The magnetization curve of the spin-1 XXZ chain with single-ion anisotropy and biquadratic exchange

Each site n ∈ ℤ has a spin Sₙ of length 1 (ħ = 1), and

H = H₀ − h Sᶻ_total, with H₀ = Σₙ [SˣₙSˣₙ₊₁ + SʸₙSʸₙ₊₁ + 3 SᶻₙSᶻₙ₊₁ − (Sᶻₙ)² − 0.5 (Sₙ·Sₙ₊₁)²].

Bound M, the ground state's Sᶻ per site, for h ≥ 0.

Bounds on energies, M and h are rounded outwards (lower ones down, upper ones up). Widths come from the printed bounds.

Let e(h) be the ground-state energy per site. At h = 4.2, the translates of

K = 0.5 (Sˣ₁Sˣ₂ + Sʸ₁Sʸ₂) + 0.5 (Sˣ₂Sˣ₃ + Sʸ₂Sʸ₃) + 1.5 Sᶻ₁Sᶻ₂ + 1.5 Sᶻ₂Sᶻ₃ + 0.5 (Sᶻ₁)² − 2 (Sᶻ₂)² + 0.5 (Sᶻ₃)² − 0.25 (S₁·S₂)² − 0.25 (S₂·S₃)² − Sᶻ₁ − 2.2 Sᶻ₂ − Sᶻ₃

add up to H. The lowest sectors of K begin at −5.426 for total Sᶻ = −1 (6 states), −5.370 for 0 (7), −5.396 for 1 (6) and −3.908 for 2 (3). So e(4.2) ≥ −5.426.

Below, L ≤ e comes in the same way from clusters of up to five spins, with the best added operator that cancels between translates. These are separate certificates, which are not printed, and L(4.2) = −5.2248 improves on the bound from K. A matrix-product state with ⟨H₀⟩ ≤ ε and magnetization m (both rounded safely) gives e ≤ U = ε − hm, rounded up. Reversing all spins shows that M ≥ 0 for h > 0. A ground state at h is a trial state at h′, so (h′ − h)M ≤ U(h) − L(h′), and the best h′ on each side gives the last column. A cluster certificate proves M = 1 for h > 7.676.

h | ε | m | U | L | proved M
0 | −5.2182 | 0 | −5.2182 | −5.2246 | within ±0.0016
0.6 | −5.2182 | 0 | −5.2182 | −5.2246 | 0 to 0.0019
1.2 | −5.2182 | 0 | −5.2182 | −5.2246 | 0 to 0.0022
1.8 | −5.2182 | 0 | −5.2182 | −5.2246 | 0 to 0.0028
2.4 | −5.2182 | 0 | −5.2182 | −5.2246 | 0 to 0.0037
3 | −5.2182 | 0 | −5.2182 | −5.2246 | 0 to 0.0055
3.6 | −5.2182 | 0 | −5.2182 | −5.2246 | 0 to 0.011
4.2 | −5.2182 | 0 | −5.2182 | −5.2248 | 0 to 0.025
4.8 | −5.056 | 0.0339 | −5.2187 | −5.233 | 0 to 0.22
5.4 | −4.429 | 0.1578 | −5.2811 | −5.353 | 0.08 to 0.30
6 | −3.8751 | 0.2549 | −5.4045 | −5.473 | 0.14 to 0.39
6.6 | −3.1711 | 0.3665 | −5.59 | −5.636 | 0.19 to 0.51
7.2 | −2.0406 | 0.5297 | −5.8544 | −5.894 | 0.36 to 0.75
7.8 | 1.5 | 1 | −6.3 | −6.3 | 1

The trial energy −5.2182 exceeds L(4.2) by at most 0.0066, so M ≤ 0.0066/(4.2 − h) below 4.2. For 0 < h ≤ 3.15, this keeps M within 0 to 0.0063. The trial state at h = 0 has, averaged over n, ⟨SˣₙSˣₙ₊₁ + SʸₙSʸₙ₊₁⟩ = −0.266, ⟨SᶻₙSᶻₙ₊₁⟩ = −0.942, ⟨(Sᶻₙ)²⟩ = 0.968 and ⟨(Sₙ·Sₙ₊₁)²⟩ = 2.320.

At h = 2.4, the rows 0 and 4.2 give (−5.2246 + 5.2182)/2.4 ≤ M ≤ (−5.2182 + 5.2248)/1.8. That interval depends on the cluster as follows. The row S₁S₂S₃ beats the −5.426 of K on the same cluster, because K has only simple weights and no other added operator.

cluster | L(0) | L(4.2) | M(2.4) | width, as a part of saturation | time
S₁S₂ | −6.343 | −6.343 | 0 to 0.63 | 63% | 0.04 s
S₁S₂S₃ | −5.284 | −5.35 | 0 to 0.074 | 7.4% | 0.06 s
S₁…S₄ | −5.276 | −5.276 | 0 to 0.033 | 3.3% | 0.1 s
up to 5 spins | −5.2246 | −5.2248 | 0 to 0.0037 | 0.37% | 0.4 s

The rounded table can't prove an exactly flat plateau, but it limits how wide one can be. A state of magnetization M has ⟨H₀⟩ ≥ L + hM for every row of the first table. To be a ground state it must lie at or below every trial energy, which is possible only between the fields listed here for chosen values of M.

M | ⟨H₀⟩ ≥ | lowest h | highest h
0 | −5.2246 | 0 | (−5.056 + 5.2246)/0.0339 ≤ 4.98
1/2 | −2.294 | (−2.294 + 3.1711)/(0.5 − 0.3665) ≥ 6.57 | (1.5 + 2.294)/(1 − 0.5) ≤ 7.59